Exactly solvable pieces for the SU(3) Heisenberg model on the bilayer trellis lattice, J = (1, 1/3, 1, 1/2)

SU(3) spins, each with three colours, sit on the infinite bilayer trellis lattice. Its 2D cell has four sites (A1 to A4), and A1(1,0) is A1 shifted by (1,0) cells. Each cell's twelve bonds form four symmetry classes:
class 1, J₁ = 1: A1–A1(1,0), A2–A2(1,0), A3–A3(1,0), A4–A4(1,0) (in a layer, making chains)
class 2, J₂ = 1/3: A1–A2, A1–A2(1,0), A3–A4, A3–A4(−1,0) (in a layer, making chains)
class 3, J₃ = 1: A1–A2(0,1), A3–A4(0,−1) (in a layer, making dimers)
class 4, J₄ = 1/2: A1–A4, A2–A3 (rungs, making dimers)
H = Σ J Pᵢⱼ counts each bond once, and Pᵢⱼ swaps two sites' colours. Bound the ground-state energy per site, e.

Decimal bounds are rounded outwards (lower ones down, upper ones up). Gaps and percentages come from the printed numbers.

Let pₖ be the mean of ⟨P⟩ over class k. The classes have 1, 1, 1/2 and 1/2 bonds per site, so e = p₁ + (1/3)p₂ + (1/2)p₃ + (1/4)p₄. An operator inequality on a small piece, averaged over its symmetry copies, constrains p₁, p₂, p₃ and p₄ in any state. Minimizing e under such constraints gives a lower bound. A piece's sites are numbered as listed. The sum C of all swaps within a set equals Σ (column − row) over the boxes of its Young diagram, which has at most three rows, and subsets' diagrams combine by the Littlewood–Richardson rule. Diagrams are given by row lengths, in the order of the C terms.

Single bonds allow −1 ≤ p₁, p₂, p₃, p₄ ≤ 1, so e ≥ −25/12, with the optimum p = (−1, −1, −1, −1).

Stars.
(a) On the four-arm star {A1, A4, A1(1,0), A1(−1,0), A2(0,1)}, P₁₂+P₁₃+P₁₄+P₁₅ = C(1…5) − C(2…5) has minimum −2, at [2,2,1] [2,2] (C = −2, 0) and [3,1,1] [3,1] (C = 0, 2), and next −1, at [4,1] [4] (C = 5, 6). Its bonds 1–3, 1–4 (class 1), 1–5 (class 3) and 1–2 (class 4) give 2p₁ + p₃ + p₄ ≥ −2, which the last optimum's −4 violates.
(b) The four-arm star {A1, A2, A1(1,0), A1(−1,0), A2(0,1)} has the levels of (a). Its bonds 1–3, 1–4 (class 1), 1–2 (class 2) and 1–5 (class 3) give 2p₁ + p₂ + p₃ ≥ −2, which the last optimum's −4 violates.
(c) On the five-arm star {A1, A2, A1(1,0), A1(−1,0), A2(1,0), A2(0,1)}, P₁₂+P₁₃+P₁₄+P₁₅+P₁₆ = C(1…6) − C(2…6) has minimum −2, at [3,2,1] [3,2] (C = 0, 2) and [4,1,1] [4,1] (C = 3, 5), and next −1, for example at [2³] [2,2,1] (C = −3, −2). Its bonds 1–3, 1–4 (class 1), 1–2, 1–5 (class 2) and 1–6 (class 3) give 2p₁ + 2p₂ + p₃ ≥ −2, which the last optimum's −5 violates.
By (a), (b) and (c), e = (1/4)(2p₁ + p₃ + p₄) + (1/6)(2p₁ + p₂ + p₃) + (1/12)(2p₁ + 2p₂ + p₃) ≥ −1/2 − 1/3 − 1/6 = −1, now at p = (−1, 0, 0, 0).

Simplices gain nothing, as p = (−1, 0, 0, 0) still satisfies the one inequality kept for these pieces: p₁ + 2p₂ ≥ −3, from equal weights on the triangle {A1, A2, A2(1,0)}.

Complete multipartite pieces.
(d) On the square {A1, A2, A1(−1,0), A2(1,0)} (opposite corners first), P₁₃+P₁₄+P₂₃+P₂₄ = C(1…4) − C(3,4) − C(1,2) has minimum −2, at [2,1,1] [2] [1,1] (C = −2, 1, −1) and [2,2] [2] [2] (C = 0, 1, 1), up to swapping like groups of sites, and next 0, for example at [2,1,1] [1,1] [1,1] (C = −2, −1, −1). Its bonds 1–3, 2–4 (class 1) and 1–4, 2–3 (class 2) give 2p₁ + 2p₂ ≥ −2, which the last optimum's −2 just meets.
They gain nothing, as p = (−1, 0, 0, 0) still satisfies all 5 inequalities kept for these pieces. The others aren't listed here.

Pieces with weighted inner bonds gain nothing, as p = (−1, 0, 0, 0) still satisfies all 36 inequalities kept for these pieces, which aren't listed here.

Trial states give upper bounds.
A group of n sites, antisymmetrized in n colours, has P = −1 inside. Between groups of n and m sites with s colours in common, ⟨P⟩ = s/(nm).
Colour {A1, A1(1,0)} with 1,2, {A2, A2(−1,0)} with 1,3, {A3, A3(−1,0)} with 2,3, {A4, A4(1,0)} with 1,3, {A1(0,1), A2(0,2)} with 2,3 and {A4(0,1), A3(0,2)} with 1,2, and repeat by (2,−1) and (1,1). Then p₁ = (4 × (−1) + 8 × 1/4)/12 = −1/6, p₂ = 1/4, p₃ = (2 × (−1) + 4 × 1/4)/6 = −1/6 and p₄ = 1/4, so e ≤ −5/48 < −0.1041.
Colour {A1, A1(1,0), A1(2,0)} with 1,2,3, {A2, A2(1,0), A2(2,0)} with 1,2,3, {A3, A3(−1,0), A3(−2,0)} with 1,2,3 and {A4, A4(1,0), A4(2,0)} with 1,2,3, and repeat by (2,−1) and (1,1). Then p₁ = (8 × (−1) + 4 × 1/3)/12 = −5/9, p₂ = 1/3, p₃ = 1/3 and p₄ = 1/3, so e ≤ −7/36 < −0.1944.
Random colours have e = 25/36, and the second state gains 8/9 on that.

Each row keeps the pieces above it, except in the last column. Gaps run from the exact fractions above to the −7/36 of the second state, relative to that gain.
pieces added | inequalities kept for these pieces (the strongest for each left side) | e ≥ | gap | e ≥ from these and single bonds
single bonds | 8 | −2.0834 | 213% | −2.0834
stars | 28 | −1.0000 | 91% | −1.0000
simplices | 1 | −1.0000 | 91% | −2.0834
complete multipartite pieces | 5 | −1.0000 | 91% | −1.0417
pieces with weighted inner bonds | 36 | −1.0000 | 91% | −1.7500
The last column also rests on:
  2p₃ + 2p₄ ≥ −2, from equal weights on the square {A1, A3(0,1), A4, A2(0,1)} (opposite corners first)
  2p₁ + 2p₄ ≥ −2, from equal weights on the square {A1, A4(1,0), A4, A1(1,0)} (opposite corners first)
  2p₁ + 2p₃ ≥ −2, from equal weights on the square {A1, A2(1,1), A1(1,0), A2(0,1)} (opposite corners first)
  3p₁ + 4p₂ + p₄ ≥ −4, from weights 2 (3–4, 3–5) and 1 (1–2, 1–3, 1–4, 1–5) on the 5-site piece {A1, A4, A2(1,0), A2, A1(1,0)}
  for complete multipartite pieces, e = (1/6)(2p₁ + 2p₂) + (1/48)(2p₃ + 2p₄) + (5/48)(2p₁ + 2p₄) + (11/48)(2p₁ + 2p₃) ≥ −1/3 − 1/24 − 5/24 − 11/24 = −25/24
  for pieces with weighted inner bonds, e = (3/4)p₁ + (1/2)p₃ + (1/6)p₄ + (1/12)(3p₁ + 4p₂ + p₄) ≥ −3/4 − 1/2 − 1/6 − 1/3 = −7/4
Of the inequalities kept in all rows together, 61 aren't printed above, as no bound in the table needs them.

So −1.0000 ≤ e ≤ −0.1944. The second state leaves slack 14/9 in (a), 14/9 in (b) and 17/9 in (c). Multiplied by 1/4, 1/6 and 1/12, that is 48%, 32% and 20% of the gap of 29/36. With e ≤ −7/36, single bonds and the lettered inequalities force p₁ ≤ 0.889.

Varying J₃ alone also uses:
  2p₁ + p₄ ≥ −2, from equal weights on the three-arm star {A1, A4, A1(1,0), A1(−1,0)}
  2p₁ + 2p₂ + p₃ + p₄ ≥ −2, from equal weights on the six-arm star {A1, A2, A4, A1(1,0), A1(−1,0), A2(1,0), A2(0,1)}
  2p₃ + 2p₄ ≥ −2, as above
  2p₁ + 2p₃ ≥ −2, as above
The bound is then a broken line:
J₃ | optimal p | e ≥
0 to 3/2 | (−1, 0, 0, 0) | −1
3/2 to 11/6 | (−1/2, 0, −1/2, −1/2) | −5/8 − (1/4)J₃
11/6 to 2 | (0, −1/2, −1, 0) | −1/6 − (1/2)J₃